Partition function of an Ising spin glass on a wheel of 8 spokes

Spins σ = ±1 on sites a to i have H = −ΣJσσ′ over 16 bonds.
J = 1: ab, af, ah, ai, cd, de, gh, hi
J = −1: ac, bc
J = 2: ae, ef, fg
J = −2: ad, ag, bi
Bound ln Z at kT = 3.

Bounds are rounded outwards (lower ones down, upper ones up), and the gaps between them come from the printed numbers.

As a trial state, keep only the tree ad, ae, ah, bi, cd, ef, fg, hi. Correlations multiply along it, with t₁ = tanh(1/3) = 0.3215 and t₂ = tanh(2/3) = 0.5828, so the other bonds' J⟨σσ⟩ are: ab via hi, −t₁²t₂; ac via d, t₁t₂; af via e, t₂²; ag via ef, −2t₂³; ai via h, t₁²; bc via ihad, −t₁³t₂²; de via a, −t₂²; gh via fea, t₁t₂³. Gibbs–Bogoliubov adds (t₁² + t₁t₂ − t₁²t₂ − 2t₂³ + t₁t₂³ − t₁³t₂²)/T to 9 ln 2 + 5 ln cosh(2/3) + 3 ln cosh(1/3), so ln Z ≥ 7.401. Retuning the tree's correlations gives 7.441, with cd moving most, to 0.47.

If a random tree contains each bond with probability ρ, then H is the mean of tree models with couplings J/ρ, and convexity bounds ln Z from above. With the two trees
ab, ac, ad, af, ag, de, gh, hi
ae, ah, ai, bc, bi, cd, ef, fg
equally likely, ln Z ≤ 9 ln 2 + 5 ln cosh(2/3) + 3 ln cosh(4/3) ≤ 9.398. Weighting all spanning trees by Π|J| makes ρ = |J| times the effective resistance: it runs from 7/23 on af to about 0.71 on bi. The unrounded values give 9.291.

Any n sites can hold Σρ ≤ n − 1, and within that limit the best ρ evens out |J|/ρ. Taking the densest part each time, and then contracting it, gives the bonds among a, d, e, f, g, with Σ|J| = 12 for four tree bonds; then the rest, with Σ|J| = 10 for four tree bonds. So ln Z ≤ 9 ln 2 + 4 ln cosh(1) + 4 ln cosh(5/6) ≤ 9.227, whatever the signs.

Splitting Z by the relative signs of some spins merges them into one, which feels the sum of their fields. Each line bounds one branch's ln Z with its own best ρ, after any constant ΣJσσ′/T among the merged spins.
a = f: field b − c − 2d + 4e + h + i; 1/3 + 8 ln 2 + ln cosh(4/3) + ln cosh(1) + 3 ln cosh(7/9) + ln cosh(2/3) + ln cosh(1/3) ≤ 8.111
a = −f: field b − c − 2d − 4g + h + i; −1/3 + 8 ln 2 + ln cosh(4/3) + 5 ln cosh(4/5) + ln cosh(1/3) ≤ 7.428
a = f = b: field −2c − 2d + 4e + h − i; 2/3 + 7 ln 2 + ln cosh(4/3) + 2 ln cosh(1) + 2 ln cosh(1/2) + ln cosh(1/3) ≤ 7.389
a = f = −b: field −2d + 4e + h + 3i; 7 ln 2 + ln cosh(4/3) + 2 ln cosh(1) + ln cosh(2/3) + 2 ln cosh(1/3) ≤ 6.744
a = −f = b: field −2c − 2d − 4g + h − i; 7 ln 2 + ln cosh(4/3) + 2 ln cosh(5/6) + 2 ln cosh(2/3) + ln cosh(1/3) ≤ 6.656
a = −f = −b: field −2d − 4g + h + 3i; −2/3 + 7 ln 2 + ln cosh(4/3) + 2 ln cosh(1) + ln cosh(2/3) + 2 ln cosh(1/3) ≤ 6.077
The table sums Z over these branches and those of further splits, giving each its own retuned tree for the lower bound. The spins are picked greedily for the upper bound, in an untimed search. Gaps are relative to ln Z − 9 ln 2, which by enumeration is 1.527.
spins merged | ln Z ≥ | ln Z ≤ | gap | time
af | 7.630 | 8.520 | 58% | 0.08 s
afb | 7.717 | 8.211 | 32% | 0.1 s
afbd | 7.737 | 7.936 | 13% | 0.2 s
afbdh | 7.765 | 7.766 | 0.065% | 0.04 s

Of eight rings of 3 bonds, abi, ade, afg and agh are frustrated; of eight rings of 4 bonds, abih, acbi, acde, adef, aefg and aghi are frustrated. Enumeration gives the levels −12 (×10), −10 (×20), −8 (×28), −6 (×50), … and ln Z = 7.765. Bethe's choice ρ = 1 gives 8.029, which the bounds already show to be too high. At other temperatures, without branching, ln Z is bounded as follows.
T | tree ≥ | exact | reweighted ≤
12 | 6.31 | 6.35 | 6.45
6 | 6.55 | 6.67 | 7.06
3/2 | 10.35 | 10.92 | 15.58
3/4 | 17.67 | 18.45 | 30.04